Casimir bounds for Cu₄Cr₂ as an offset stack of two triangles

Sites 1, 6 are Cr³⁺ (s = 3/2); sites 2, 3, 4, 5 are Cu²⁺ (s = 1/2). H = Σ J Sᵢ·Sⱼ over 9 bonds (model values, cm⁻¹):
J = 40 on 2–4, 3–5
J = 30 on 2–3, 4–5
J = 10 on 3–4
J = −10 on 1–2, 1–3, 4–6, 5–6
Bound E₀, the lowest of its 256 energies, by splitting H into solvable pieces.

Bounds are rounded outwards (lower ones down, upper ones up). Gaps, the slack and its shares come from the printed numbers.

If H is a sum of pieces, E₀ is at least the sum of their lowest eigenvalues. S(A) sums the spins on the sites A, so S(A)² = Σ s(s+1) + 2Σ Sᵢ·Sⱼ. Two such spins of sizes a and b, coupled to c (written a ⊗ b → c), have S(A)·S(B) = [c(c+1) − a(a+1) − b(b+1)]/2. Images are under (1 6)(2 5)(3 4).

Minimizing each bond, E₀ ≥ −4×10×(1/2)×(3/2) − 2×30×(1/2)×(1/2 + 1) − 2×40×(1/2)×(1/2 + 1) − 10×(1/2)×(1/2 + 1) = −142.5. That would need S₃·S(2,4,5) = −3×0.75 = −2.25, below its minimum −1.25.

A star is a site with some of its neighbours. A linear program shares the couplings among stars:
  30 S₂·S(3,4) ≥ −30×(1/2)×(1 + 1) = −30; likewise S₅·S(3,4)
  5 S₃·S(4,5) ≥ −5×(1/2)×(1 + 1) = −5; likewise S₄·S(2,3)
  −10 S₁·S₂ ≥ −10×(3/2)×(1/2) = −7.5; likewise S₅·S₆
  −10 S₁·S₃ ≥ −10×(3/2)×(1/2) = −7.5; likewise S₄·S₆
  5 S₂·S₄ ≥ −5×(1/2)×(1/2 + 1) = −3.75; likewise S₃·S₅
Pairs in several pieces get their full J: 30 + 2×5 = 40 on 2–4; 2×5 = 10 on 3–4 (and pairs equivalent by symmetry). So E₀ ≥ −2×30 − 2×5 − 2×7.5 − 2×7.5 − 2×3.75 = −107.5. No weights do better: ⟨Sᵢ·Sⱼ⟩ = 0.75 on 1–2, 1–3, 4–6, 5–6; −0.25 on 2–3, 3–4, 4–5; −0.75 on 2–4, 3–5 obeys all such inequalities at this energy. But it makes S(2,3,4)² = 2.25 + 2×(−2×0.25 − 0.75) = −0.25, below its minimum 0.75.

Adding triangles:
  15 S(2,3,4)² ≥ 15×(1/2)×(3/2) = 11.25; likewise S(3,4,5)²
  −10 S₁·S₂ ≥ −10×(3/2)×(1/2) = −7.5; likewise S₅·S₆
  −10 S₁·S₃ ≥ −10×(3/2)×(1/2) = −7.5; likewise S₄·S₆
  10 S₂·S₄ ≥ −10×(1/2)×(1/2 + 1) = −7.5; likewise S₃·S₅
  −50 S₃·S₄ ≥ −50×(1/2)×(1/2) = −12.5
Pairs in several pieces get their full J: 30 + 10 = 40 on 2–4; 2×30 − 50 = 10 on 3–4 (and pairs equivalent by symmetry). Subtract the squares' s(s+1) terms, 90×0.75 = 67.5. So E₀ ≥ 2×11.25 − 2×7.5 − 2×7.5 − 2×7.5 − 12.5 − 67.5 = −102.5. Bicliques such as S(1,4)·S(2,3) gain nothing.

S(A)², S(B)² and S(A)·S(B) commute, so mixed pieces are solvable too, bonded or not:
  15 S(2,5)·S(3,4) + 5 S(3,4)² is least at 1 ⊗ 1 → 0: 15×(−2) + 5×2 = −20
  −10 S₁·S(2,3) + 7.5 S(2,3)² is least at 3/2 ⊗ 1 → 5/2: −10×1.5 + 7.5×2 = 0 [2 images]
  25 S₂·S₄ ≥ −25×(1/2)×(1/2 + 1) = −18.75; likewise S₃·S₅
Pairs in several pieces get their full J: 2×15 = 30 on 2–3; 25 + 15 = 40 on 2–4 (and pairs equivalent by symmetry). Subtract the squares' s(s+1) terms, 40×0.75 = 30. So E₀ ≥ −20 − 2×18.75 − 30 = −87.5.

Any state's mean energy bounds E₀ from above. A collinear state with 4, 5, 6 down frustrates 2–3, 4–5 and gives −2×10 − 4×7.5 − 2.5 + 2×7.5 = −37.5. In a coupled state Sᵢ acts as gᵢS(A) (projection theorem), with g = 1 at first. Joining A to B adds the energy K times the product S(A)·S(B), where K = Σ J gᵢgⱼ over the bonds between them:
  Align S(2,5) to 1: g = 1/2.
  Align S(3,4) to 1: g = 1/2, inner bonds 10×0.25 = 2.5.
  S₁ with S₆, 3/2 ⊗ 3/2 → 0: product (0 − 3.75 − 3.75)/2 = −3.75, K = 0, energy 0.
  S(2,5) with S(3,4), 1 ⊗ 1 → 0: product (0 − 2 − 2)/2 = −2, K = 2×30×(1/2)×(1/2) + 2×40×(1/2)×(1/2) = 35, energy −70.
So E₀ ≤ 2.5 − 70 = −67.5, with S = 0.

method | certified E₀ | relative gap to −74.578
9 bonds | ≥ −142.500 | 91%
+ 32 stars | ≥ −107.500 | 44%
+ 4 triangles | ≥ −102.500 | 37%
+ 3 bicliques | ≥ −102.500 | 37%
5 pieces as above | ≥ −87.500 | 17%
SDP, ⟨O†O⟩ ≥ 0 for O linear in the spins (9 moments, <0.1 s) | ≥ −112.827 | 51%
SDP, O quadratic (47 moments, <0.1 s) | ≥ −74.629 | 0.068%
collinear | ≤ −37.500 | 50%
coupled | ≤ −67.500 | 9.5%
diagonalization (blocks ≤ 15, <0.1 s) | −74.579 to −74.578 | 0

Uncertified ⟨Sᵢ·Sⱼ⟩, averaged over images, in the ground state (coupled state in brackets): 0.28 (0.00) on 1–2, 0.30 (0.00) on 1–3, −0.22 (−0.50) on 2–3, −0.64 (−0.50) on 2–4, 0.15 (0.25) on 3–4. The last split's slack, −74.578 + 87.5 = 12.922, divides among its pieces by how far their means in that state (from unrounded correlations) exceed their minima:
piece | mean | minimum | share with images
25 S₂·S₄ | −16.0 | −18.75 | 43%
−10 S₁·S(2,3) + 7.5 S(2,3)² | 2.12 | 0 | 33%
15 S(2,5)·S(3,4) + 5 S(3,4)² | −16.8 | −20 | 25%
Rounding makes the shares total 101%.

Diagonalization finds S = 0 for the ground state. It puts other total spins, led by 1, above −73.885, so at least 0.693 cm⁻¹ higher.